An electron in a layer with image forces and an electric field: local-energy bounds

In effective atomic units, H = −½ d²/dz² + 0.25/z − 0.02z acts in the 1D continuum region 0 < z < 6, with ψ = 0 on both walls. The 1/z term is the repulsion from an image charge. The electric force is 0.02, towards the right wall. Bound E, the lowest level, from both sides.

Bounds, including intermediate ones, are rounded outwards (lower ones down, upper ones up). Gaps and shortfalls come from the printed numbers.

Since 0.25/z − 0.02z ≥ −47/600, and the lowest level without it is at least 0.137, E ≥ 0.05866.

Put z = 6x and write ψ = f(x). On 0 < x < 1,
  Hf = [−25x f″ + (75 − 216x²)f]/(1800x).
The boundary conditions are f(0) = 0 and f(1) = 0. If f > 0 inside, E lies between the extremes of the local energy e = Hf/f (Barta). For e to stay finite, f needs f″(0) = 3f′(0) and f″(1) = 0.

Degree 4 allows:
  f = x(1 − x)(2 + 5x − 4x²) = 2x + 3x² − 9x³ + 4x⁴,
  f′ = 2 + 6x − 27x² + 16x³,
  f″ = 6 − 54x + 48x²,
  1800x·Hf = 1575x² − 2307x³ − 348x⁴ + 1944x⁵ − 864x⁶,
  e = (525 − 244x − 360x² + 288x³)/(1200 + 3000x − 2400x²).
Expand both polynomials in x^j(1 − x)^(3 − j):
j | numerator | denominator | ratio
0 | 525 | 1200 | 0.438
1 | 1331 | 6600 | 0.202
2 | 727 | 7200 | 0.101
3 | 209 | 1800 | 0.116
The denominators are positive, so f has no other zero and e is a weighted mean of the ratios. Rows 2 and 0, rounded outwards, prove 0.100 ≤ E ≤ 0.438.

Degree 7 does better:
  f = x(1 − x)(6 + 15x + 8x² − 6x³ − 18x⁴ + 9x⁵) = 6x + 9x² − 7x³ − 14x⁴ − 12x⁵ + 27x⁶ − 9x⁷,
  f′ = 6 + 18x − 21x² − 56x³ − 60x⁴ + 162x⁵ − 63x⁶,
  f″ = 18 − 42x − 168x² − 240x³ + 810x⁴ − 378x⁵,
  1800x·Hf = 1725x² + 2379x³ + 3006x⁴ − 19638x⁵ + 14499x⁶ + 1917x⁷ − 5832x⁸ + 1944x⁹,
  e = (575 + 1368x + 2370x² − 4176x³ + 657x⁴ + 1296x⁵ − 648x⁶)/(3600 + 9000x + 4800x² − 3600x³ − 10800x⁴ + 5400x⁵).
Expand both polynomials in x^j(1 − x)^(6 − j):
j | numerator | denominator | ratio
0 | 575 | 3600 | 0.1597
1 | 4818 | 30600 | 0.1575
2 | 17835 | 103800 | 0.1718
3 | 30484 | 177600 | 0.1716
4 | 24654 | 151200 | 0.1631
5 | 9852 | 58800 | 0.1676
6 | 1442 | 8400 | 0.1717
Rows 1 and 2, rounded outwards, prove 0.1574 ≤ E ≤ 0.1719.

The next level is Δ ≈ 0.447 higher. Polynomials fitted to flatten e about a numerical solution's energy, checked exactly, give:
degree | lower | upper | gap/Δ | seconds
6 | 0.153 | 0.186 | 0.074 | 0.009
8 | 0.16694 | 0.16793 | 0.0022 | 0.01
10 | 0.1674263 | 0.1674351 | 2.0e-5 | 0.01
12 | 0.16743055 | 0.16743080 | 5.6e-7 | 0.02

At E ≈ 0.16743 the eigenfunction's series begins x + 1.5x² − 1.26x³ − 2.54x⁴ − 0.270x⁵, and f/6 begins x + 1.5x² − 1.17x³ − 2.33x⁴ − 2x⁵. The printed f of degree 7 has ⟨z⟩ ≈ 3.320, against 3.318 for the eigenfunction (both uncertified). Its bounds are 0.032 Δ apart, while its mean energy is only 2.0e-6 Δ above E (from unrounded values). The comparison bound falls short of the best upper bound by 0.24 Δ (potential's minimum).

The lowest level of H + gz is concave in g, with slope ⟨z⟩. Local-energy bounds put it above 0.1707461 at g = 0.001, above 0.1641104 at g = −0.001 and below 0.1674307 at g = 0. The two chords give 3.3154 ≤ ⟨z⟩ ≤ 3.3203.